Two bosons in a quartic double well, in one dimension

Two bosons (ħ = m = 1) move in the continuum on the whole line, in the potential v(x) = 0.25x⁴ − 2x² + 0.5x. They have the softened dipolar repulsion w(r) = 0.5/(r² + 1)^(3/2). E is the lowest level, and E′ the second level.

Bounds, including those on v, orbital energies and Onsager's cost, are rounded outwards (lower ones down, upper ones up). Tabulated gaps and the percentage recovered come from the printed numbers.

Cutting the line at ±5 with Neumann conditions can only lower E, and v ≥ 103.750 outside. With one or two particles out there, their repulsion dropped and the rest bounded as below, the energy is at least −3.599 + 103.750 = 100.151 or 2 × 103.750 = 207.500. So a lower bound for |x| < 5 holds on the whole line, up to 100.151.

Inside the cuts, orbitals 1 to 3 have energies of at least −3.599, −1.760, −1.081. Dropping w gives E ≥ −2 × 3.599 = −7.198.

Onsager: w is positive definite, so the two particles with countercharges 0.8 and 1 at −2.25 and −1.75 have energy ≥ 0, self-terms included. In place of their repulsion, v gains 0.8w(|x + 2.25|) + w(|x + 1.75|), at a cost of ½(2 + 0.8² + 1²)w(0) + 0.8w(0.5) ≤ 1.197. The new levels inside the cuts give E ≥ −2 × 2.900 − 1.197 = −6.997, recovering 56% of w's effect (about 0.361).

A preliminary trial state gives E ≤ −6.83. Bazley's inequality w ≥ P[P(w + c)⁻¹P]⁻¹P − c holds for any projection P and shift c > 0. If P keeps the orbital products with energy under the cutoff −6.83 + c, all others stay at or above −6.83, and a finite matrix gives the bound. For the orbitals (1,1) alone, ⟨w⟩ ≈ 0.363 would become 1/0.7403 − 1 ≈ 0.351 at c = 1. The cutoff −5.83 keeps one state and gives −6.847. The final trial state's main configurations in the first eight orbitals have these uncertified weights.
orbitals | energy | in that matrix's lowest state | in the final trial state
(1,1) | −2 × 3.599 = −7.198 | 1.0000 | 0.9994
all others | – | under 0.0005 | 0.0006

Rayleigh–Ritz with walls at ±5 gives upper bounds, and gaps are relative to w's effect, 0.361.
c | cutoff | Neumann states | lower | upper | gap | time
1 | −5.83 | 1 | −6.847 | −6.834 | 3.6% | 50 ms
3 | −3.83 | 3 | −6.8393 | −6.8349 | 1.2% | 50 ms
7 | 0.17 | 13 | −6.83749 | −6.83696 | 0.15% | 50 ms
15 | 8.17 | 42 | −6.837347 | −6.837302 | 0.012% | 70 ms
30 | 23.17 | 105 | −6.8373392 | −6.8373296 | 0.0027% | 70 ms
At the fixed cutoff 8.17, c = 0.75 gives −6.837866, c = 7.5 gives −6.837382, c = 15 gives −6.837347 and c = 16.5 gives only the omitted states' 8.17 − 16.5 = −8.33. Altogether −6.8373392 ≤ E ≤ −6.8373296. Even without w, the enclosures of the orbital energies would leave a gap of 8.3×10⁻⁶.

The same method encloses the other states.
state | bound without w (inside the cuts) | main orbitals and weight | lower | upper | minus E
second level | −5.359 | (1,2), over 99% | −5.3466778 | −5.3466693 | [1.4906518, 1.4906699]
third level | −4.680 | (1,3), 99% | −4.3632203 | −4.3632108 | [2.4741093, 2.4741284]

Other repulsions give:
w | E | E′ − E
0.05/(r² + 1)^(3/2) | [−7.16098, −7.16096] | [1.80399, 1.80402]
0.125/(r² + 1)^(3/2) | [−7.10673, −7.10671] | [1.75147, 1.75151]
0.25/(r² + 1)^(3/2) | [−7.01658, −7.01656] | [1.66419, 1.66423]
0.75/(r² + 1)^(3/2) | [−6.65957, −6.65955] | [1.31850, 1.31854]